A one-dimensional cluster A₃B₂ with contact forces

The real line holds three bosons A of mass 3 and two bosons B of mass 4. H = Σpᵢ²/2mᵢ + Σgᵢⱼδ(xᵢ − xⱼ) over ten pairs (ħ = 1), where g(AA) = −2, g(AB) = −1 and g(BB) = −3. Is A₃B₂ stable, and where is the bottom E of its spectrum?

Decimal bounds, including those on the margin of stability, are rounded outwards (lower ones down, upper ones up). Percentages come from the printed bounds.

A pair of reduced mass μ has the cusp exp(−κ|x|), with κ = −μg: κ(AA) = 2 × 3/2 = 3, κ(AB) = 1 × 12/7 = 12/7 and κ(BB) = 3 × 2 = 6. So A₂ is bound at −½ × 3 × 2 = −3, AB is bound at −½ × 12/7 × 1 = −6/7 and B₂ is bound at −½ × 6 × 3 = −9.

Hall–Post: the internal kinetic energy is the sum of the pairs' relative ones with weights (mᵢ + mⱼ)/17, and each weight divides that pair's energy. That gives E ≥ −3 × 3/(6/17) − 6 × (6/7)/(7/17) − 9/(8/17) = −22389/392 ≥ −57.1148.

Barta: E is at least the least Hψ/ψ of any positive ψ. The product ψ of the ten cusps cancels every δ, and decays in each gap at the rate a = Σκ of the pairs spanning it. With vᵢ = −∂ᵢ ln ψ/mᵢ, the six orderings up to reflection have
ordering | a | v | Hψ/ψ = −Σ½mv² | probability
AAABB | 66/7, 90/7, 72/7, 78/7 | −22/7, −8/7, 6/7, −3/14, 39/14 | −726/49 − 96/49 − 54/49 − 9/98 − 1521/98 = −1641/49 | 0.3110
AABAB | 66/7, 90/7, 120/7, 78/7 | −22/7, −8/7, −15/14, 2, 39/14 | −726/49 − 96/49 − 225/98 − 6 − 1521/98 = −1989/49 | 0.1866
AABBA | 66/7, 90/7, 120/7, 66/7 | −22/7, −8/7, −15/14, 27/14, 22/7 | −726/49 − 96/49 − 225/98 − 729/98 − 726/49 = −2025/49 | 0.2205
ABAAB | 66/7, 120/7, 120/7, 78/7 | −22/7, −27/14, 0, 2, 39/14 | −726/49 − 729/98 − 6 − 1521/98 = −2145/49 | 0.1400
ABABA | 66/7, 120/7, 120/7, 66/7 | −22/7, −27/14, 0, 27/14, 22/7 | −726/49 − 729/98 − 729/98 − 726/49 = −2181/49 | 0.0827
BAAAB | 78/7, 120/7, 120/7, 78/7 | −39/14, −2, 0, 2, 39/14 | −1521/98 − 6 − 6 − 1521/98 = −2109/49 | 0.0592
The least value, in ABABA, proves E ≥ −2181/49 ≥ −44.5103. The probabilities go as 1/Πa, halved for ABABA and BAAAB with no separate mirror image, and averaging with their unrounded values gives E ≤ −635025/16093 ≤ −39.4597.

The v need not be a gradient. Squaring ∂ᵢ + mᵢvᵢ proves E ≥ −max Σ½mv² whenever the separation speeds of two neighbours, before and after their exchange, add up to at least −2g: 4 for AA, 2 for AB and 6 for BB. The optimum rounds to this, with v reversed and negated in mirror images.
ordering | v | Σ½mv²
AAABB | −3.4, −1.4, 0.6, 0.08, 3.08 | 39.8056
AABAB | −3.23, −1.23, −0.78, 1.74, 2.83 | 39.6947
AABBA | −3.15, −1.15, −0.98, 2.02, 2.93 | 39.82645
ABAAB | −3.06, −1.7, −0.15, 1.85, 2.72 | 39.7897
ABABA | −2.96, −1.83, 0, 1.83, 2.96 | 39.6804
BAAAB | −2.64, −2, 0, 2, 2.64 | 39.8784
In AAABB, for instance, AA has 2 × 2 = 4, AB has −0.52 + 2.52 = 2 with AABAB and BB has 2 × 3 = 6. Hence E ≥ −39.8784.

For an upper bound, let the rate in a gap depend freely on the two groups that it separates: a = 9.4 for A–A₂B₂, 11.4 for B–A₃B, 13.3 for A₂–AB₂, 16.9 for AB–A₂B and 11.6 for B₂–A₃.
ordering | probability, rounded to sum to 1 | v | Σ½mv² | contacts Σga
AAABB | 0.2771 | −47/15, −1.3, 17/30, 0.05, 2.85 | 33.99 | −18.8 − 26.6 − 11.6 − 34.2 = −91.2
AABAB | 0.1902 | −47/15, −1.3, −0.9, 11/6, 2.85 | 40.17 | −18.8 − 13.3 − 16.9 − 11.4 = −60.4
AABBA | 0.2306 | −47/15, −1.3, −0.9, 1.875, 47/15 | 40.64 | −18.8 − 13.3 − 50.7 − 9.4 = −92.2
ABAAB | 0.1497 | −47/15, −1.875, 0, 11/6, 2.85 | 43.04 | −9.4 − 16.9 − 33.8 − 11.4 = −71.5
ABABA | 0.0907 | −47/15, −1.875, 0, 1.875, 47/15 | 43.52 | −9.4 − 16.9 − 16.9 − 9.4 = −52.6
BAAAB | 0.0617 | −2.85, −11/6, 0, 11/6, 2.85 | 42.57 | −11.4 − 33.8 − 33.8 − 11.4 = −90.4
The unrounded entries give E ≤ −39.6235, and sums of 3, 8 and 24 such functions, with identical particles told apart and then symmetrized, give −39.6538, −39.6993 and −39.7087 (3.5 s).

Against E ≤ −39.7087, relative gaps are 44% for Hall–Post, 12% for Barta and 0.18% for the unrounded v, whose bound is −39.7802 (9 ms). Uncertified, the optimum's multipliers (and the trial state) give probability 0.246 (0.261) to AAABB, 0.243 (0.239) to AABBA and 0.188 (0.187) to AABAB, the trial state's three likeliest orderings, while ⟨δ⟩ is 5.02 (4.99) for AA, 4.68 (4.69) for AB and 7.12 (7.09) for BB.

The same bound on the fragments gives thresholds of at least −21.6423 for A + A₂B₂, −21 for B₂ + A₃, at least −18.4616 for B + A₃B, at least −15.3215 for A₂ + AB₂ and at least −6.8694 for AB + A₂B. So A₃B₂ is stable, by at least 18.0664, or about 45% of |E|.